Intermediate Hamiltonians for the cosh potential

In the continuum in three dimensions, H = −∇² + V(r) (ħ = 1, mass ½), with V(r) = 50 cosh(r). Bound the lowest level E with ℓ = 0 and with ℓ = 1, by splitting off a solvable harmonic Hamiltonian H₀ and projecting the rest on N functions. Errors, in brackets, are relative to the kinetic energy.

Bounds are rounded outwards (lower ones down, upper ones up). Errors come from the printed numbers.

Write H = H₀ + W with W > 0. By Cauchy–Schwarz, W ≥ Σ|i⟩(B⁻¹)ᵢⱼ⟨j| for any N functions, where Bᵢⱼ = ⟨i|1/W|j⟩. Bazley takes H₀'s lowest eigenstates, so the levels are bounded below by those of an N×N matrix, but capped at the first level of H₀ that is left out. Ritz's upper bound uses ⟨i|W|j⟩ in place of B⁻¹. Integrals and eigenvalues are enclosed in interval arithmetic, and errors are measured from the middle of a validated node count's interval. The tables give that matrix's lowest eigenvalue, the cap, and the resulting bounds.

For ℓ = 0, 65.30587319 < E < 65.30587320, with a kinetic energy near 7.80, and the next level is between 86.49863 and 86.49864, with a kinetic energy near 19.0. The base potential 48 + 16r² leaves W = −48 − 16r² + 50 cosh(r). H₀'s levels begin 60, 76 and 92, and its first two reduced radial functions are r e^(−2r²) and (1 − 8r²/3)r e^(−2r²). In the first, ⟨1/W⟩ ≈ 0.2218107, whose inverse 4.50835 replaces ⟨W⟩ ≈ 5.87781. For N = 2, with normalized functions, B ≈ [[0.2218107, 0.08927366], [0.08927366, 0.1552143]] and B⁻¹ ≈ [[5.86635, −3.37411], [−3.37411, 8.38337]].
N | matrix's lowest | cap | lower | Ritz | lower, next level
1 | 64.508 | 76 | 64.50 (10%) | 65.88 (7.4%) | 76.0 (55%)
2 | 65.2707 | 92 | 65.270 (0.46%) | 65.321 (0.19%) | 84.9 (8.4%)
3 | 65.305694 | 108 | 65.30569 (0.0023%) | 65.305971 (0.0013%) | 86.21 (1.5%)
4 | 65.30586608 | 124 | 65.3058660 (0.000092%) | 65.3058746 (0.000018%) | 86.4909 (0.041%)

Lowering the base to 24 + 16r² makes W more nearly constant, but lowers the caps. In its lowest state, ⟨1/W⟩ ≈ 0.0338742, whose inverse 29.5210 replaces ⟨W⟩ ≈ 29.8778. For N = 2, with normalized functions, B ≈ [[0.0338742, 0.00340079], [0.00340079, 0.0288783]] and B⁻¹ ≈ [[29.8742, −3.51807], [−3.51807, 35.0424]].
N | matrix's lowest | cap | lower | Ritz | lower, next level
1 | 65.521 | 52 | 52.0 (171%) | 65.88 (7.4%) | 52.0 (182%)
2 | 65.30483 | 68 | 65.3048 (0.014%) | 65.321 (0.19%) | 68.0 (97%)
3 | 65.3058391 | 84 | 65.305839 (0.00044%) | 65.305971 (0.0013%) | 84.0 (13%)
4 | 65.30587194 | 100 | 65.3058719 (0.000017%) | 65.3058746 (0.000018%) | 86.4975 (0.0060%)
The cap sets the lower bound on E at N = 1.
The lowered base gives the better lower bound on E at N = 2, 3 and 4.

For ℓ = 1, 75.7073177 < E < 75.7073179, with a kinetic energy near 13.2, and the next level is between 97.35534 and 97.35535, with a kinetic energy near 24.8. With the base 48 + 16r², H₀'s levels begin 68, 84 and 100, and its first two reduced radial functions are r²e^(−2r²) and (1 − 8r²/5)r²e^(−2r²). In the first, ⟨1/W⟩ ≈ 0.148919, whose inverse 6.71506 replaces ⟨W⟩ ≈ 8.80812. For N = 2, with normalized functions, B ≈ [[0.1489191, 0.06516962], [0.06516962, 0.1210364]] and B⁻¹ ≈ [[8.78504, −4.73013], [−4.73013, 10.8088]].
N | matrix's lowest | cap | lower | Ritz | lower, next level
1 | 74.715 | 84 | 74.71 (7.6%) | 76.9 (9.0%) | 84.0 (54%)
2 | 75.6191 | 100 | 75.619 (0.67%) | 75.754 (0.35%) | 95.9 (5.9%)
3 | 75.706197 | 116 | 75.7061 (0.0092%) | 75.70797 (0.0049%) | 96.85 (2.0%)
4 | 75.7073075 | 132 | 75.707307 (0.000082%) | 75.7073194 (0.000012%) | 97.330 (0.10%)

Lowering the base to 24 + 16r² makes W more nearly constant, but lowers the caps. In its lowest state, ⟨1/W⟩ ≈ 0.0310974, whose inverse 32.1570 replaces ⟨W⟩ ≈ 32.8081. For N = 2, with normalized functions, B ≈ [[0.031097439, 0.0040377216], [0.0040377216, 0.026742329]] and B⁻¹ ≈ [[32.800006, −4.9523471], [−4.9523471, 38.141637]].
N | matrix's lowest | cap | lower | Ritz | lower, next level
1 | 76.157 | 60 | 60.0 (119%) | 76.9 (9.0%) | 60.0 (151%)
2 | 75.706807 | 76 | 75.70680 (0.0039%) | 75.754 (0.35%) | 76.0 (86%)
3 | 75.707127 | 92 | 75.70712 (0.0015%) | 75.70797 (0.0049%) | 92.0 (22%)
4 | 75.70731613 | 108 | 75.7073161 (0.000013%) | 75.7073194 (0.000012%) | 97.3523 (0.012%)
The cap sets the lower bound on E at N = 1.
The lowered base gives the better lower bound on E at N = 2, 3 and 4.